Stretching zero-point energy of 1-iodo-2-methylpropene

Consider the 7 bonds to hydrogen of 1-iodo-2-methylpropene (SMILES CC(C)=CI), leaving out all other motion: 1 is C–H (1.091 Å, a = 1.93 Å⁻¹); 2 and 3 are C–H (1.104 Å, a = 1.95 Å⁻¹); 4 is C–H (1.098 Å, a = 1.92 Å⁻¹); 5 is C–H (1.099 Å, a = 1.93 Å⁻¹); 6 and 7 are C–H (1.104 Å, a = 1.95 Å⁻¹). With Δrᵢ a bond's extension and aᵢ its Morse parameter, let xᵢ = aᵢΔrᵢ ∈ ℝ, pᵢ = −i∂/∂xᵢ and yᵢ = 1 − exp(−xᵢ). Wilson's kinetic matrix and B3LYP/def2-SVP force constants, rounded and without couplings under 0.4%, give symmetric matrices g and f. In cm⁻¹, H = p·gp + y·fy, with

p·gp = 67.5(p₁² + p₅²) + 68.9(p₂² + p₃² + p₆² + p₇²) + 66.8p₄² − 3p₂p₃ − 3.3(p₂p₄ + p₃p₄ + p₅p₆ + p₅p₇) − 3.1p₆p₇,
y·fy = 38200y₁² + 34300(y₂² + y₃² + y₆² + y₇²) + 37000y₄² + 36200y₅² + 480(y₂y₃ + y₆y₇).

Bound its lowest eigenvalue E. All claims are about this model, not about experiment.

Bounds, including any figure marked "at least", are rounded outwards (lower ones down, upper ones up); within lower bounds, ε and d·η/2 are rounded up, and the bonds' energies down. The percentages below come from the printed numbers.

Uncoupled, each bond would be a Morse oscillator with energy √(gᵢᵢfᵢᵢ) − gᵢᵢ/4, in all 1588.896 + 2·1520.068 + 1555.432 + 1546.295 + 2·1520.068 = 10770.895. Since |2gᵢⱼpᵢpⱼ| ≤ ε(gᵢᵢpᵢ² + gⱼⱼpⱼ²) for ε = |gᵢⱼ|/√(gᵢᵢgⱼⱼ), and likewise for f, paying for the cross terms leaves the shares (1, 0.953, 0.953, 0.95, 0.95, 0.952, 0.952) of the gᵢᵢ and (1, 0.993, 0.993, 1, 1, 0.993, 0.993) of the fᵢᵢ. So E ≥ 1588.89 + 2·1479.05 + 1516.46 + 1507.55 + 2·1478.28 = 10527.56, and with one quantum in bond 6 the next level is at least 13385.75.

Completing a square with any vector field F(x) gives p·gp ≥ div F − F·g⁻¹F. Take F = N(y − η) for a matrix N with diagonal d, so that div F = Σdᵢ(1 − yᵢ), and put η = f⁻¹d/2. What remains is a quadratic form, and

E ≥ tr N − d·η/2 whenever f − Nᵀg⁻¹N ⪰ 0.

For N = diag(1605.7, 1506.5, 1506.5, 1533.8, 1525.1, 1506.1, 1506.1) that matrix has the pivots 3.37, 1320, 1140, 0.204, 1700, 931, 0.750, and E ≥ 10689.8 − 114.53. The choice N = √(gf) makes the matrix vanish. Its trace is half the sum of the harmonic frequencies 3022.4, 3026.4, 3097.0, 3098.1, 3153.5, 3168.5, 3211.5, which before their rounding is at least 10888.661. It has d = (1605.77, 1537.02, 1537.02, 1571.90, 1562.94, 1537.01, 1537.01) and η = (0.0210, 0.0222, 0.0222, 0.0212, 0.0216, 0.0222, 0.0222), whose unrounded values give d·η/2 ≤ 118.837.

From above, take the product of exp(−bᵢ(1 − mᵢ)xᵢ + bᵢyᵢ), with b = (23.79, 22.31, 22.31, 23.53, 23.16, 22.31, 22.31) and means ⟨y⟩ = m = (0.021, 0.0223, 0.0223, 0.0212, 0.0216, 0.0223, 0.0223). Its energy is 5325.82 (kinetic) + 5326.48 (variances) + 119.07 (m·fm). Ritz's method multiplies it by polynomials in y. Each distance below is to the best opposite bound, 10769.837335 or 10769.837337, relative to the anharmonic correction 118.837.

method | bound | distance | time
N diagonal | ≥ 10575.27 | 164% | 30 ms
N on bonds that meet (19 entries) | ≥ 10769.824 | 0.011% | 30 ms
N full (49 entries) | ≥ 10769.824 | 0.011% | 7 ms
degree 0 (1 function) | ≤ 10771.4 | 1.3% | 30 ms
degree 2 (36 functions) | ≤ 10769.861 | 0.020% | 40 ms
degree 4 (330 functions) | ≤ 10769.837377 | 3.5×10⁻⁵% | 50 ms
degree 6 (1716 functions) | ≤ 10769.837337 | 1.7×10⁻⁶% | 70 ms

Temple's inequality, with the variance 0.002483 at degree 6 and the next level's bound 13385.75, gives E ≥ 10769.837335. That beats the full N. So 10769.837335 ≤ E ≤ 10769.837337 for 1-iodo-2-methylpropene, and the uncoupled value is too high by at least 1.0.

Forcing some entries of N to zero, and maximizing its trace again, shows what the 5 kinds of pair with the largest |NᵢⱼNⱼᵢ| are worth; the loss is the fall in the lower bound. Couplings are relative to the geometric mean of the diagonal, and the correlation of the y's is the Ritz state's.

pairs | bonds | in g | in f | correlation | loss
(2,4) (3,4) | C–H, C–H | −0.024 | 0 | −0.012 | 53
(5,6) (5,7) | C–H, C–H | −0.024 | 0 | −0.012 | 52
(6,7) | C–H, C–H | −0.022 | 0.007 | −0.015 | 23
(2,3) | C–H, C–H | −0.022 | 0.007 | −0.014 | 22
(1,2) (1,3) | C–H, C–H | 0 | 0 | 0.000 | <0.3

For other masses, recalculate the full N, and the Ritz value at degree 6 with b and m adapted to the new g. A deuteron on bond 1 makes g₁₁ = 36.37 and 10350.537 ≤ E ≤ 10350.550. A deuteron on bond 2 makes g₂₂ = 37.12 and 10368.529 ≤ E ≤ 10368.543. A deuteron on bond 4 makes g₄₄ = 35.99 and 10359.092 ≤ E ≤ 10359.106. A deuteron on bond 5 makes g₅₅ = 36.37 and 10361.605 ≤ E ≤ 10361.619. A deuteron on bond 6 makes g₆₆ = 37.12 and 10368.523 ≤ E ≤ 10368.537. In this model deuterium therefore prefers bond 1 (C–H), by at least 8.5 cm⁻¹.

Gaps and ratios use the printed bounds unless stated. Intermediate decimals and uncertified values are each rounded from full precision. The final lower bound is from Temple's inequality.